Effective mass along ∇z from the ground state's density, in a body-centred tetragonal lattice with space group I4₁/amd

In the infinite continuum, H = −∇² + (∇²√ρ)/√ρ has ground state √ρ, where

ρ = 1 + 0.6 C₁
C₁ = cos 2x sin y sin z + cos x cos 2y cos z

The coordinates are the phases of the reciprocal basis vectors, in which ∇² = ∂x² + ∂y² + 1.5∂z². For small k along ∇z the lowest band is φ|k|². Bound φ = m/m*, which is also a mean-field condensate's superfluid fraction at this density.

Bounds are rounded outwards (lower ones down, upper ones up). Percentages come from the printed numbers.

For periodic u, the state √ρ exp(iκ(z + u)) has energy κ²J, where J = ⟨ρ|∇(z + u)|²⟩ is a mean over the cell. The best u is exact to order κ², so φ = min J/1.5. Subdividing the cell proves 0.15 ≤ ρ ≤ 1.85, so φ ≥ 0.15. By Cauchy–Schwarz, any conserved current also gives a lower bound. A uniform one gives φ ≥ 1/⟨1/ρ⟩ ≥ 0.88, and straight streamlines (Leggett) the mean of each line's harmonic mean, φ ≥ 0.89. At fixed z, ρ averages to 1, so no u(z) improves on φ ≤ 1.

Any u has a residual r = ∇·ρ∇(z + u), and correcting it would lower J by exactly ⟨r (−∇·ρ∇)⁻¹ r⟩. Replacing ρ there by its extremes puts the minimum between J − R/0.15 and J − R/1.85, where R = ⟨r (−∇²)⁻¹ r⟩. These seven waves are needed, with −∇²f = tf:

wave | t | mean square
f₁ = cos 2x sin y cos z − cos x cos 2y sin z | 6.5 | 1/4
f₂ = cos x sin y cos 2z | 8 | 1/8
f₃ = cos 2x sin 2z + cos 2y sin 2z | 10 | 1/2
f₄ = cos 3x sin y cos 2z − cos x sin 3y cos 2z | 16 | 1/4
f₅ = cos 4x sin 2z − cos 4y sin 2z | 22 | 1/2
f₆ = cos 3x sin 3y cos 2z | 24 | 1/8
f₇ = cos 4x cos 2y sin 2z + cos 2x cos 4y sin 2z | 26 | 1/4

∇z·∇C₁ = 1.5 f₁. So u = 0 has r = 0.9 f₁ and R = 0.9²×(1/4)/6.5 ≈ 0.03115, giving 0.861 ≤ φ ≤ 0.989, which gains nothing from below. Next vary u in f₁.

−∇·(C₁∇f₁) = −f₂ − (5/8) f₃ − 2 f₄ + (11/8) f₅ + 3 f₆ − (13/8) f₇

With coefficient c₁, J = 1.5 − 0.45 c₁ + 1.625 c₁². Near its minimum, u = 0.14 f₁ has J ≈ 1.46885 and
r = −0.01 f₁ + 0.084 f₂ + 0.0525 f₃ + 0.168 f₄ − 0.1155 f₅ − 0.252 f₆ + 0.1365 f₇.
Then R ≈ 0.00151 (its largest parts being 29% from f₄, 22% from f₆ and 20% from f₅), so 0.9725 ≤ φ ≤ 0.9787. The best u has the symmetry of ∇z·∇ρ, and all such waves up to a cutoff give:

symmetrized waves in u | J/1.5 ≤ | φ ≥ | φ ≤ | width/(1 − φ) | time
2 with t ≤ 6.5 | 0.9793 | 0.9727 | 0.9788 | 28% | 0.9 ms
5 with t ≤ 10 | 0.9791 | 0.9734 | 0.9787 | 24% | 0.7 ms
11 with t ≤ 18.5 | 0.9788 | 0.9749 | 0.9785 | 16% | 0.7 ms
25 with t ≤ 32 | 0.97815 | 0.97776 | 0.97812 | 1.6% | 0.9 ms
57 with t ≤ 58 | 0.978081 | 0.978035 | 0.978078 | 0.20% | 2 ms
126 with t ≤ 102.5 | 0.9780715 | 0.9780683 | 0.9780713 | 0.014% | 3 ms
279 with t ≤ 176 | 0.97807075 | 0.97807056 | 0.97807073 | 0.00078% | 7 ms

So 1.02242094 ≤ m*/m ≤ 1.02242113. Second order in ρ − 1 gives 1 − 0.03115/1.5, which is provably too high, by about 5.3% of 1 − φ. Along ∇x, φ lies in [0.9632, 0.9633], so that direction is heavier.

Changing the modulation gives:

ρ | second order | certified φ
1 + 0.3 C₁ | 0.9948 | [0.9947, 0.9948]